Handy–Bessis bounds for a superconducting island with Josephson energy −8 cos 2φ + 2 sin 3φ

A superconducting island has H = 4n² + V in units of its charging energy e²/2C, with V = −8 cos 2φ + 2 sin 3φ. The phase φ has period 2π, and n = −i d/dφ counts Cooper pairs, with no cut-off. V has local minima of −8.52 at φ ≈ −2.97 and −0.167; a local maximum of 6.00 at φ ≈ 1.57; a local maximum of 10.0 at φ ≈ −1.57. Bound the lowest level, E₀.

Bounds, including derived ones, are rounded outwards (lower ones down, upper ones up). Widths come from the printed numbers.

The lowest state has no node, so cₜ = ∫ψ cos tφ dφ and sₜ = ∫ψ sin tφ dφ are the moments of a positive measure. For a test function h, (H − E)h = R with
  R = −4h″ + (−8 cos 2φ + 2 sin 3φ − E)h.
At E = E₀, ∫Rψ dφ = 0. Taking h = cos tφ and sin tφ gives
  −4cₜ₊₂ + [4t² − E]cₜ − 4cₜ₋₂ + sₜ₊₃ − sₜ₋₃ = 0
  −cₜ₊₃ + cₜ₋₃ − 4sₜ₊₂ + [4t² − E]sₜ − 4sₜ₋₂ = 0
With c₀ = 1, in terms of E, c₁, s₁, c₂, s₂ and c₃,
  s₃ = 0.5E + 4c₂
  c₄ = −2E + 8s₁ − Es₁ − 15c₂
  s₄ = Ec₁ − s₂ + 4c₃
  c₅ = c₁ − 4Ec₁ + 20s₂ − Es₂ − 16c₃
  s₅ = 4 − 8E + 31s₁ − 4Es₁ − 76c₂ + Ec₂

Their Toeplitz matrix must be positive. Where that fails, some h has R > 0, which the integral above forbids at E₀. The table has the best bounds found as more moments are used, each with an exactly checked h. Diagonalization guides the search for E. The interval's width is relative to the first excitation energy, E₁ − E₀ ≈ 1.37.

moments up to | matrix size | E₀ | width | seconds
harmonic 4 | 5 | [−8.16, 7.19] | 11 | 0.03
harmonic 6 | 7 | [−3.27, 0.01] | 2.4 | 0.03
harmonic 8 | 9 | [−1.95, −1.83] | 0.088 | 0.05
harmonic 10 | 11 | [−1.8950, −1.8852] | 0.0072 | 0.08
harmonic 12 | 13 | [−1.89040, −1.88976] | 4.7×10⁻⁴ | 0.1
harmonic 14 | 15 | [−1.890087, −1.890073] | 1.0×10⁻⁵ | 0.2
harmonic 16 | 17 | [−1.89007999, −1.89007990] | 6.6×10⁻⁸ | 0.2

Perturbation theory about the free island multiplies its lowest state by 1 + h₁ + h₂ + …, with
  h₁ = (9 cos 2φ − sin 3φ)/18
  h₂ = (−11700 sin φ + 2025 cos 4φ − 468 sin 5φ − 25 cos 6φ)/64800
Its energy term vanishes at order 3. Its partial sums, of the terms as rounded, compare with the best bounds on E₀ as follows.

order | energy term | sum | (sum − nearer bound)/(E₁ − E₀)
0 and 1 | 0 | 0 | 1.4
2 | −37/18 ≈ −2.05556 | −2.05556 | −0.12
4 | ≈ 0.16105 | −1.89451 | −0.0032
5 | 245/3456 ≈ 0.07089 | −1.82362 | 0.049
6 | ≈ −0.07872 | −1.90234 | −0.0089

Let E* be the lowest level for V = −4 cos 2φ + 2 sin 3φ. With test functions h,
  R = −4h″ + (−4 cos 2φ + 2 sin 3φ − E)h
  −2cₜ₊₂ + [4t² − E]cₜ − 2cₜ₋₂ + sₜ₊₃ − sₜ₋₃ = 0
  −cₜ₊₃ + cₜ₋₃ − 2sₜ₊₂ + [4t² − E]sₜ − 2sₜ₋₂ = 0
  s₃ = 0.5E + 2c₂
  c₄ = −E + 6s₁ − Es₁ − 3c₂
  s₄ = −2c₁ + Ec₁ − s₂ + 2c₃
Moments up to harmonic 16 put E* in [−0.54989989, −0.54989981], and E* − E₀ in [1.34018001, 1.34018018].